Order of two Bloch levels at Γ in a base-centred monoclinic lattice with space group C2

A particle in the infinite continuum has H = −∇² + V, with

V = C₁ − 1.5 C₂ − C₃
C₁ = cos z
C₂ = cos x cos y
C₃ = cos(x − z) sin y

The coordinates are the phases bᵢ·r of the conventional cell's reciprocal basis, so ∇² = ∂x² + 0.5∂x∂z + 1.25∂y² + 1.5∂z², with energies in units of ħ²b₁²/2m. Reciprocal vectors G = (h, j, l) have integer entries with h + j even, and |G|² = h² + 0.5hl + 1.25j² + 1.5l².

At Bloch vector k = (0, 0, 0), sector A is odd under (x, y, z) → (−x, y, −z). Sector B is even under (−x, y, −z). Bound their lowest levels, E_A and E_B, and Δ = E_B − E_A.

Bounds are rounded outwards (lower ones down, upper ones up). Percentages, and bounds on Δ for this V, come from the printed numbers.

Term by term V ≥ −(1×1 + 1.5×1 + 1×1) = −3.5, and subdividing the cell proves V ≥ v = −2.81.

Sector A has symmetrized waves of kinetic energy 1.5, 2.25, 2.25, …, of which twelve are needed.

function | kinetic energy t | mean square
f₁ = sin z | 1.5 | 1/2
f₂ = sin x sin y | 2.25 | 1/4
f₃ = sin(x − z) sin y | 3.25 | 1/4
f₄ = sin(x − z) cos y | 3.25 | 1/4
f₅ = sin(x + z) sin y | 4.25 | 1/4
f₆ = sin(x + z) cos y | 4.25 | 1/4
f₇ = sin(2x − z) | 4.5 | 1/2
f₈ = sin 2z | 6 | 1/2
f₉ = cos 2y sin z | 6.5 | 1/4
f₁₀ = sin(x − 2z) sin y | 7.25 | 1/4
f₁₁ = sin 2x sin 2y | 9 | 1/4
f₁₂ = sin(2x − z) cos 2y | 9.5 | 1/4

C₁f₁ = (1/2) f₈
C₂f₁ = −(1/2) f₄ + (1/2) f₆
C₃f₁ = (1/2) f₂ − (1/2) f₁₀
Vf₁ = −0.5 f₂ + 0.75 f₄ − 0.75 f₆ + 0.5 f₈ + 0.5 f₁₀
C₁f₂ = (1/2) f₃ + (1/2) f₅
C₂f₂ = (1/4) f₁₁
C₃f₂ = (1/4) f₁ + (1/4) f₇ − (1/4) f₉ − (1/4) f₁₂
Vf₂ = −0.25 f₁ + 0.5 f₃ + 0.5 f₅ − 0.25 f₇ + 0.25 f₉ − 0.375 f₁₁ + 0.25 f₁₂

So f₁ has energy θ = 1.5, and squared couplings (after normalization) w₂ = 0.5²/2 = 0.125, w₄ = 0.75²/2 = 0.28125, w₆ = 0.75²/2 = 0.28125, w₈ = 0.5² = 0.25 and w₁₀ = 0.5²/2 = 0.125. Orthogonal to f₁ and f₂, H ≥ t + v ≥ 2.25 − 2.81 = −0.56. So E = −0.57 is a lower bound if the Schur complement of H − E on f₁ and f₂ is nonnegative. Each other function lowers that by at most the product of its couplings over t + v − E, which leaves 1/2 × [[a, b], [b, c]], with
a = 2.07 − 0.28125/1.01 − 0.28125/2.01 − 0.25/3.76 − 0.125/5.01 ≥ 1.56
c = 1.41 − 0.125/1.01 − 0.125/2.01 − 0.0625/2.26 − 0.03125/4.26 − 0.0703125/6.76 − 0.03125/7.26 ≥ 1.174
b = −0.25
As a > 0 and ac ≥ b², E_A ≥ −0.57. From above, f₁ + u f₂ has energy (1.5 − 0.5 u + 1.125 u²)/(1 + 0.5 u²), and u = 0.56 gives E_A ≤ 1.36.

Sector B starts at t = 0, 1.5, 2.25, …, of which nine are needed.

function | t | mean square
g₁ = 1 | 0 | 1
g₂ = cos z | 1.5 | 1/2
g₃ = cos x cos y | 2.25 | 1/4
g₄ = cos x sin y | 2.25 | 1/4
g₅ = cos(x − z) cos y | 3.25 | 1/4
g₆ = cos(x − z) sin y | 3.25 | 1/4
g₇ = cos(x + z) cos y | 4.25 | 1/4
g₈ = cos 2z | 6 | 1/2
g₉ = cos(x − 2z) sin y | 7.25 | 1/4

C₁g₁ = g₂
C₂g₁ = g₃
C₃g₁ = g₆
Vg₁ = g₂ − 1.5 g₃ − g₆
C₁g₂ = (1/2) g₁ + (1/2) g₈
C₂g₂ = (1/2) g₅ + (1/2) g₇
C₃g₂ = (1/2) g₄ + (1/2) g₉
Vg₂ = 0.5 g₁ − 0.5 g₄ − 0.75 g₅ − 0.75 g₇ + 0.5 g₈ − 0.5 g₉

Here θ = 0, and w₂ = 1²/2 = 0.5, w₃ = 1.5²/4 = 0.5625 and w₆ = 1²/4 = 0.25. Keeping g₁ and g₂, with E = −1.23 below 2.25 − 2.81:
a = 1.23 − 0.5625/0.67 − 0.25/1.67 ≥ 0.24
c = 1.365 − 0.0625/0.67 − 0.140625/1.67 − 0.140625/2.67 − 0.125/4.42 − 0.0625/5.67 ≥ 1.095
b = 0.5
As a > 0 and ac ≥ b², E_B ≥ −1.23. From above, g₁ + u g₂ has energy (u + 0.75 u²)/(1 + 0.5 u²), and u = −0.56 gives E_B ≤ −0.28.

So far −2.59 ≤ Δ ≤ 0.29, which leaves the order open. Now let P project on a sector's n functions of least kinetic energy, listed above or not. Ritz's upper bound ignores the rest. Schur's lower bound keeps the couplings to them, but lowers V to −2.81 among them. Aronszajn's lowers W = V + 2.81 ≥ 0 to WP(PWP)⁻¹PW, and also bounds the second level, which Temple's inequality needs.

sector | n | Ritz (upper) | Schur | Aronszajn | Temple | (upper − best lower)/splitting | time
A | 1 | 1.50 | −0.64 | −0.58 | no bound | 125% | 4 ms
A | 3 | 1.36 | 0.06 | 0.24 | no bound | 67% | 4 ms
A | 8 | 1.14 | 0.99 | 1.00 | −0.64 | 8.4% | 5 ms
A | 18 | 1.072 | 1.060 | 1.060 | 0.966 | 0.72% | 6 ms
A | 41 | 1.06401 | 1.06329 | 1.06331 | 1.05291 | 0.042% | 10 ms
A | 93 | 1.06343543 | 1.06343505 | 1.06343505 | 1.06342120 | 2.3×10⁻⁵% | 22 ms
B | 1 | 0.00 | −1.75 | −1.51 | no bound | 91% | 3 ms
B | 4 | −0.46 | −0.83 | −0.75 | −1.11 | 17% | 7 ms
B | 9 | −0.577 | −0.612 | −0.607 | −0.657 | 1.8% | 5 ms
B | 21 | −0.5957 | −0.5988 | −0.5987 | −0.6081 | 0.18% | 5 ms
B | 49 | −0.598025 | −0.598054 | −0.598053 | −0.598247 | 0.0017% | 8 ms

Hence −1.66148843 ≤ Δ ≤ −1.66146005, and B is lower. Among all the levels at this k (uncertified), E_A is band 2 and E_B is band 1.

First-order perturbation theory gives Δ = −1.5. Second order gives 1.5 − 0.125/0.75 − 0.28125/1.75 − 0.28125/2.75 − 0.25/4.5 − 0.125/5.75 ≈ 0.993 for A, which is provably too low, by about 4.2% of |Δ|. For B it gives 0 − 0.5/1.5 − 0.5625/2.25 − 0.25/3.25 ≈ −0.660, which is provably too low, by about 3.7% of |Δ|.

By Hellmann–Feynman, ⟨C⟩ is a level's slope in that term's amplitude. Every term has mean 0 in f₁ and g₁. The means in the converged states are uncertified, and the last column is proved.

term | mean in state A | in state B | Δ without the term
C₁ | −0.14 | −0.51 | [−1.44, −1.43]
C₂ | 0.26 | 0.30 | [−1.62, −1.61]
C₃ | 0.24 | 0.14 | [−1.72, −1.71]